Bounds on the spin states of two spin-1/2 ions joined by a ligand at 95°

The cluster has four orbitals and six electrons, with model parameters in eV:
- ions A and B: orbital d₁ at ε = −3; U = 6
- ligand L: orbitals x and y at ε = −6; U = 4, J = 1.2
Each atom has Σ εᵢnᵢ + U Σ nᵢ↑nᵢ↓, plus Kanamori's (U − 5J/2)nᵢnⱼ − 2J Sᵢ·Sⱼ + J(c†ᵢ↑c†ᵢ↓cⱼ↓cⱼ↑ + h.c.) for each pair of its orbitals. The hopping −t Σσ (c†ᵢσ cⱼσ + h.c.) has t = 0.44 for A(d₁)–L(x); t = −0.44 for B(d₁)–L(x); t = 0.41 for A(d₁)–L(y) and B(d₁)–L(y); t = 0.1 for A(d₁)–B(d₁).

E(S) is this finite model's lowest energy with total spin S, measured from −18 eV, the rounded minimum without hopping. Which spin is lowest, and how much of the Hilbert space does a proof need?

Bounds are rounded outwards (lower ones down, upper ones up, after a tiny safety margin that can shift even round values). Differences and percentages come from the printed numbers.

Write n(s) for an atom with n electrons and spin s. The atomic multiplets used below are
- A and B: 0(0) at 0; 1(1/2) at −3; 2(0) at 0
- L: 2(1) at −11.6; 2(0) at −9.2 and −6.8; 3(1/2) at −12; 4(0) at −12

Sort the states of spin S into classes by the multiplet on each atom, merging classes that differ by a symmetry of the bond pattern. If a state's parts have lengths xₖ, then ⟨H⟩ ≥ Σ fₖxₖ² − 2Σ τₖₗxₖxₗ, where fₖ is class k's atomic energy and τₖₗ, for l < k, is the norm of the hopping between two classes. So this comparison matrix's lowest eigenvalue bounds E(S) from below. The matrix has five classes for S = 0 and three classes for S = 1. Hopping within a class lowers f by the amount shown.

class | A L B | f | τ to earlier rows, S = 0 | τ to earlier rows, S = 1 | x² at the bound, S = 0 | true weight
1 | 1(1/2) 4(0) 1(1/2) | 0 | – | – | 0.911 | 0.929
2 | 2(0) 3(1/2) 1(1/2) | 3 | 0.851 to 1, 0.100 within | 0.851 to 1, 0.100 within | 0.083 | 0.069
3 | 2(0) 4(0) 0(0) | 6 | 0.200 to 1, 0.851 to 2 | no such state | 0.005 | 0.001
4 | 2(0) 2(1) 2(0) | 6.4 | no such state | 0.851 to 2 | – | –
5 | 2(0) 2(0) 2(0) | 8.8 | 0.851 to 2 | no such state | 0.0007 | 0.0006
6 | 2(0) 2(0) 2(0) | 11.2 | 0.851 to 2 | no such state | 0.0005 | <10⁻⁵

With their entries unrounded, the matrices' lowest eigenvalues are at least −0.2709 and −0.2388. Next, keep all states below a cut in f. Alone they give an upper bound. Keeping their coupling to the rest, whose own block is replaced by floors from its comparison matrix, gives a lower bound. For S = 0 the cuts keep 1, 5 and 9 of 10 states. The last row is a verified diagonalization, and the others took 0.05 s in all.

method | E(0) | E(1)
classes by charge alone | ≥ −0.2662 | ≥ −0.2388
classes by multiplet | ≥ −0.2709 | ≥ −0.2388
cut at 1 eV | [−0.271, 0.001] | [−0.239, 0.001]
cut at 6 eV | [−0.2382, −0.2250] | [−0.2314, −0.2240]
cut at 10 eV | [−0.2382, −0.2380] | [−0.2314, −0.2313]
all states | [−0.23818, −0.23817] | [−0.23140, −0.23139]

For S = 0 the multiplet bound misses the last row's upper end by 0.03273 eV, or 14% of |E(0)|, which measures the gain from hopping. Making the true state's couplings between classes all negative changes nothing, so the slack comes from its parts not attaining the norms and floors. Finer classes needn't help: for S = 0, splitting the charge classes by multiplet lowers the bound. The ground state is a singlet, and the triplet is 6.77 to 6.79 meV higher. Given its upper bound, the rows down to the cut at 6 eV already exclude the other spin shown.

With every hopping scaled, the bound by multiplet and a numerical eigenvector give these brackets.

factor | E(0) | E(1) | width/|E(0)|
0.25 | [−0.01588, −0.01546] | [−0.01516, −0.01502] | 2.7%
0.5 | [−0.0651, −0.0614] | [−0.0607, −0.0596] | 6.0%
1.5 | [−0.624, −0.511] | [−0.520, −0.498] | 22%
2 | [−1.109, −0.861] | [−0.882, −0.840] | 29%